Closed-walk bounds for the Γ-matrix Kitaev model on a five-coordinated tetragonal net, K = (2, 3, 3)

Spins 3/2, each with five anticommuting Hermitian matrices Γ that square to 1, sit on an infinite five-coordinated tetragonal net. Its 3D cell has eight sites (A1 to A8), and A6(1,−1,0) is A6 shifted by (1,−1,0) cells. Each cell's 20 bonds form three symmetry classes:
class 1, K₁ = 2: A1–A6, A1–A6(1,−1,0), A2–A4, A2–A4(−1,1,0), A3–A7(1,0,0), A3–A7(0,−1,0), A5–A8, A5–A8(1,1,0) (making chains)
class 2, K₂ = 3: A1–A3, A1–A8(0,0,1), A2–A5(−1,0,0), A2–A7, A3–A4, A4–A8, A5–A6(1,0,−1), A6–A7 (making chains)
class 3, K₃ = 3: A1–A2, A3–A5, A4–A6(1,−1,−1), A7–A8(0,1,1) (making dimers)
A site uses a different Γ for each of its bonds in H = Σ K ΓᵢΓⱼ. Bound the ground-state energy per site, e, without assuming a flux sector.

Bounds are rounded outwards (lower ones down, upper ones up), and any percentage after “over” down. Gaps come from the printed bounds.

Kitaev's mapping turns H into free Majorana fermions with conserved bond signs uᵢⱼ = −uⱼᵢ = ±1. For the best signs, e = −⟨|ε|⟩/2, averaged over the eigenvalues ε of Mᵢⱼ = iKuᵢⱼ. Row sums show |ε| ≤ 13. The moments μₙ = ⟨εⁿ⟩ count closed walks, and odd loops cancel against their reverses. Let w₁, w₂, w₃, w₄, w₅, w₆ be the mean product of iu around these loops, from −1 (π flux) to 1:
w₁: A1–A2–A7–A6, eight squares a cell
w₂: A1–A2–A4–A8–A5–A3, eight hexagons a cell
w₃: A2–A7–A3(0,1,0)–A5(0,1,0)–A8(0,1,0)–A5(−1,0,0), eight hexagons a cell
w₄: A1–A3–A4–A2–A7–A6, four hexagons a cell
w₅: A1–A3–A7(1,0,0)–A6(1,0,0)–A5(0,0,1)–A8(0,0,1), four hexagons a cell
w₆: A1–A2–A4–A2(1,−1,0)–A1(1,−1,0)–A6(1,−1,0), four hexagons a cell
With ΣK² = 35 at A1,
  μ₂ = 35
  μ₄ = 2175 + 432w₁
  μ₆ = 161255 + 70632w₁ + 3888w₂ + 2592w₃ + 1944w₄ + 1944w₅ + 864w₆
  μ₈ = 13097503 + 8993376w₁ + 907200w₂ + 590976w₃ + 453600w₄ + 430272w₅ + 202752w₆ + 1180224v
where −1 ≤ v ≤ 1 averages the 232 further loops a cell that 8 steps can trace.

Cauchy–Schwarz gives e ≥ −√μ₂/2 ≥ −2.9581. An even polynomial that touches t = |ε| from above at 4 and 8 uses more:
  180224 + 19200t² − 192t⁴ + t⁶ − 110592t = (t − 4)²(t − 8)²(176 + 24t + t²) ≥ 0.
Averaging gives 110592⟨|ε|⟩ ≤ 595879 − 12312w₁ + 3888w₂ + 2592w₃ + 1944w₄ + 1944w₅ + 864w₆, which is at most 619423, at w₁ = −1, w₂ = 1, w₃ = 1, w₄ = 1, w₅ = 1 and w₆ = 1. So e ≥ −619423/221184 > −2.8005.

For a trial sector, take u = 1 along each bond as listed, but −1 on A2–A4, A5–A8(1,1,0), A2–A7, A4–A8 and A5–A6(1,0,−1), repeated in every cell. Then w₁ = −1, w₂ = 1, w₃ = 1, w₄ = 1, w₅ = −1 and w₆ = −1, and this sector has μ₄ = 1743 and μ₆ = 96239. Hölder's inequality gives e ≤ −√(μ₂³/μ₄)/2 ≤ −2.4798, and polynomials under |ε| of degree 8 and 32 give −2.6230 and −2.7095. An uncertified band sum is −2.7144.

Any even polynomial above |ε| on [0, 13] bounds e from below once every loop is given its worst flux. A linear program picks one of each degree, and Sturm's theorem checks it. The last two columns describe the uncertified optimum, and like the gap they use the loop relations.
degree | loop types | e ≥ | with loop relations | relative gap to −2.7095 | touches at t | w₁, w₂, w₃, w₄
2 | 0 | −2.9581 | −2.9581 | 9.2% | 5.9 | –
4 | 1 | −2.8940 | −2.8940 | 6.8% | 5.6, 13.0 | −1
6 | 6 | −2.8004 | −2.7709 | 2.3% | 3.5, 7.7 | −0.95, 1, −0.95, 1
8 | 35 | −2.8004 | −2.7627 | 2.0% | 3.2, 7.5, 13.0 | −1, 1, −1, 1
10 | 317 | −2.8004 | −2.7429 | 1.2% | 2.7, 6.9, 9.0 | −0.97, 1, −0.97, 1
Loops of types 1 and 3 merge into one of type 5, whose sign is their product. That relation requires −w₁ + w₃ + w₅ ≤ 1. Without the relations, the optimum at degree 6 has w₁ = −1, w₃ = 1 and w₅ = 1, which makes the left side 3.

The best lower bound is the table's entry for degree 10 with loop relations, from a separate polynomial that isn't printed. So −2.7429 ≤ e ≤ −2.7095. At degree 10 with the loop relations, w₁ ≥ −0.29 would force e ≥ −2.7089, so over 64% of those squares have π flux; and w₂ ≤ −0.27 would force e ≥ −2.7091, so over 36% of those hexagons have zero flux. The 0.0334 between the bounds is too wide for this energy argument to fix the sign of w₂ or w₃. Only w₁, w₂ and w₃ were tested in this way.